Anticommuting sets for the Ising model in a tilted field on an infinite chain of corner-sharing squares

Each site has a spin ½ with Pauli matrices X, Y, Z, and a string is a product of these. H is the sum of h over all shifts of the site numbers by multiples of 3. Enclose the ground-state energy per cell, e₀, for
  (a) h = −Z₁Z₂ − Z₁Z₃ − Z₂Z₄ − Z₃Z₄ − 4X₁ − 4X₂ − 4X₃ − Z₁ − Z₂ − Z₃
  (b) h = −2Z₁Z₂ − 2Z₁Z₃ − Z₂Z₄ − Z₃Z₄ − 2X₁ − 2X₂ − 2X₃ − 2Z₁ − Z₂ − 2Z₃
  (c) h = −Z₁Z₂ − Z₁Z₃ − Z₂Z₄ − Z₃Z₄ − 3X₁ − 2X₂ − 2X₃ − Z₁ − Z₂ − Z₃

Bounds are rounded outwards (lower ones down, upper ones up). Percentages come from the rounded numbers as printed.

(a) Giving each term its own lowest eigenvalue, e₀ ≥ −19. After averaging the state over shifts, a string and its shifts have the same mean. These terms anticommute:
  Z₁Z₂ with X₁, X₂
  Z₁Z₃ with X₁, X₃
  Z₂Z₄ with X₂, X₄
  Z₃Z₄ with X₃, X₄
  X₁ with Z₁
  X₂ with Z₂
  X₃ with Z₃
A sum Σ aP of mutually anticommuting strings squares to Σ a², so it is at least −√(Σ a²). Splitting the terms into such groups,
  −4X₁ − Z₁ ≥ −√(16 + 1) = −√17
  −4X₂ − Z₂ ≥ −√(16 + 1) = −√17
  −4X₃ − Z₃ ≥ −√(16 + 1) = −√17
  −Z₁Z₂ − Z₁Z₃ − Z₂Z₄ − Z₃Z₄ ≥ −4 (term by term)
and e₀ ≥ −4 − 3√17 ≥ −16.3694.

Putting a = ⟨P⟩ gives Σ⟨P⟩² ≤ 1 on any such set. These inequalities can be added with weights, even where the sets overlap. The weighted sets
  3 × {X₁, Z₁}
  3 × {X₂, Z₂}
  2 × {Z₁Z₂, X₁}
  1 × {Z₁Z₂, X₂}
  3 × {X₃, Z₃}
  2 × {Z₁Z₃, X₁}
  1 × {Z₁Z₃, X₃}
  3 × {Z₂Z₄, X₂}
  3 × {Z₃Z₄, X₃}
add up to 3⟨Z₁Z₂⟩² + 3⟨Z₁Z₃⟩² + 3⟨Z₂Z₄⟩² + 3⟨Z₃Z₄⟩² + 7⟨X₁⟩² + 7⟨X₂⟩² + 7⟨X₃⟩² + 3⟨Z₁⟩² + 3⟨Z₂⟩² + 3⟨Z₃⟩² ≤ 21. By Cauchy–Schwarz, with each squared coupling divided by its coefficient in that sum,
  ⟨h⟩² ≤ 21·(1/3 + 1/3 + 1/3 + 1/3 + 16/7 + 16/7 + 16/7 + 1/3 + 1/3 + 1/3) = 193,
so e₀ ≥ −√193 ≥ −13.8925.

For an upper bound, take these blocks side by side (unnormalized, with Z = 1 on ↑), repeated every three sites:
  2|↑⟩ + |↓⟩ on site 1, with ⟨X₁⟩ = 4/5, ⟨Z₁⟩ = 3/5
  5|↑⟩ + 3|↓⟩ on site 2, with ⟨X₂⟩ = 15/17, ⟨Z₂⟩ = 8/17
  5|↑⟩ + 3|↓⟩ on site 3, with ⟨X₃⟩ = 15/17, ⟨Z₃⟩ = 8/17
A term's mean is the product of its parts' means in the blocks. This gives ⟨h⟩ = −(3/5)·(8/17) − (3/5)·(8/17) − (8/17)·(3/5) − (8/17)·(3/5) − 4·(4/5) − 4·(15/17) − 4·(15/17) − 3/5 − 8/17 − 8/17 = −1099/85 ≤ −12.9294.

Hence −13.8925 ≤ e₀ ≤ −12.9294, a gap of 7.4% of the trial energy's depth below the spectrum's mean (at 0). A ring of 12 sites gives −13.054 (uncertified).

(b) Term by term, e₀ ≥ −17. Grouping the terms,
  −2X₁ − 2Z₁ ≥ −√(4 + 4) = −2√2
  −2X₂ − 2Z₁Z₂ ≥ −√(4 + 4) = −2√2
  −2X₃ − 2Z₃ ≥ −√(4 + 4) = −2√2
  −Z₂ − 2Z₁Z₃ − Z₂Z₄ − Z₃Z₄ ≥ −5 (term by term)
and e₀ ≥ −5 − 6√2 ≥ −13.4853.

The weighted sets
  4 × {X₁, Z₁}
  2 × {X₂, Z₂}
  1 × {Z₁Z₂, X₁}
  3 × {Z₁Z₂, X₂}
  4 × {X₃, Z₃}
  3 × {Z₁Z₃, X₁}
  1 × {Z₁Z₃, X₃}
  2 × {Z₂Z₄, X₂}
  2 × {Z₃Z₄, X₃}
add up to 4⟨Z₁Z₂⟩² + 4⟨Z₁Z₃⟩² + 2⟨Z₂Z₄⟩² + 2⟨Z₃Z₄⟩² + 8⟨X₁⟩² + 7⟨X₂⟩² + 7⟨X₃⟩² + 4⟨Z₁⟩² + 2⟨Z₂⟩² + 4⟨Z₃⟩² ≤ 22. By Cauchy–Schwarz,
  ⟨h⟩² ≤ 22·(4/4 + 4/4 + 1/2 + 1/2 + 4/8 + 4/7 + 4/7 + 4/4 + 1/2 + 4/4) = 1100/7,
so e₀ ≥ −10√77/7 ≥ −12.5357.

For an upper bound, take these blocks side by side, repeated every three sites:
  7|↑⟩ + |↓⟩ on site 1, with ⟨X₁⟩ = 7/25, ⟨Z₁⟩ = 24/25
  4|↑⟩ + |↓⟩ on site 2, with ⟨X₂⟩ = 8/17, ⟨Z₂⟩ = 15/17
  5|↑⟩ + |↓⟩ on site 3, with ⟨X₃⟩ = 5/13, ⟨Z₃⟩ = 12/13
This gives ⟨h⟩ = −2·(24/25)·(15/17) − 2·(24/25)·(12/13) − (15/17)·(24/25) − (12/13)·(24/25) − 2·(7/25) − 2·(8/17) − 2·(5/13) − 2·(24/25) − 15/17 − 2·(12/13) ≤ −12.1185.

Hence −12.5357 ≤ e₀ ≤ −12.1185, a gap of 3.4% of the trial energy's depth below the spectrum's mean (at 0). A ring of 12 sites gives −12.128.

(c) Term by term, e₀ ≥ −14. Grouping the terms,
  −3X₁ − Z₁ ≥ −√(9 + 1) = −√10
  −2X₂ − Z₂ ≥ −√(4 + 1) = −√5
  −2X₃ − Z₃ ≥ −√(4 + 1) = −√5
  −Z₁Z₂ − Z₁Z₃ − Z₂Z₄ − Z₃Z₄ ≥ −4 (term by term)
and e₀ ≥ −4 − 2√5 − √10 ≥ −11.6345.

The weighted sets
  1 × {X₁, Z₁}
  1 × {X₂, Z₂}
  1 × {Z₁Z₂, X₁}
  1 × {X₃, Z₃}
  1 × {Z₁Z₃, X₁}
  1 × {Z₂Z₄, X₂}
  1 × {Z₃Z₄, X₃}
add up to ⟨Z₁Z₂⟩² + ⟨Z₁Z₃⟩² + ⟨Z₂Z₄⟩² + ⟨Z₃Z₄⟩² + 3⟨X₁⟩² + 2⟨X₂⟩² + 2⟨X₃⟩² + ⟨Z₁⟩² + ⟨Z₂⟩² + ⟨Z₃⟩² ≤ 7. By Cauchy–Schwarz,
  ⟨h⟩² ≤ 7·(1 + 1 + 1 + 1 + 9/3 + 4/2 + 4/2 + 1 + 1 + 1) = 98,
so e₀ ≥ −7√2 ≥ −9.8995.

For an upper bound, take these blocks side by side, repeated every three sites:
  3|↑⟩ + |↓⟩ on site 2, with ⟨X₂⟩ = 3/5, ⟨Z₂⟩ = 4/5
  6|↑↑⟩ + 2|↑↓⟩ + 2|↓↑⟩ + |↓↓⟩ on sites 3 and 4, with ⟨X₃⟩ = ⟨X₄⟩ = 28/45, ⟨Z₃⟩ = ⟨Z₄⟩ = 7/9, ⟨Z₃Z₄⟩ = 29/45
This gives ⟨h⟩ = −(7/9)·(4/5) − (7/9)·(7/9) − (4/5)·(7/9) − 29/45 − 3·(28/45) − 2·(3/5) − 2·(28/45) − 7/9 − 4/5 − 7/9 = −742/81 ≤ −9.1604.

Hence −9.8995 ≤ e₀ ≤ −9.1604, a gap of 8.1% of the trial energy's depth below the spectrum's mean (at 0). A ring of 12 sites gives −9.201.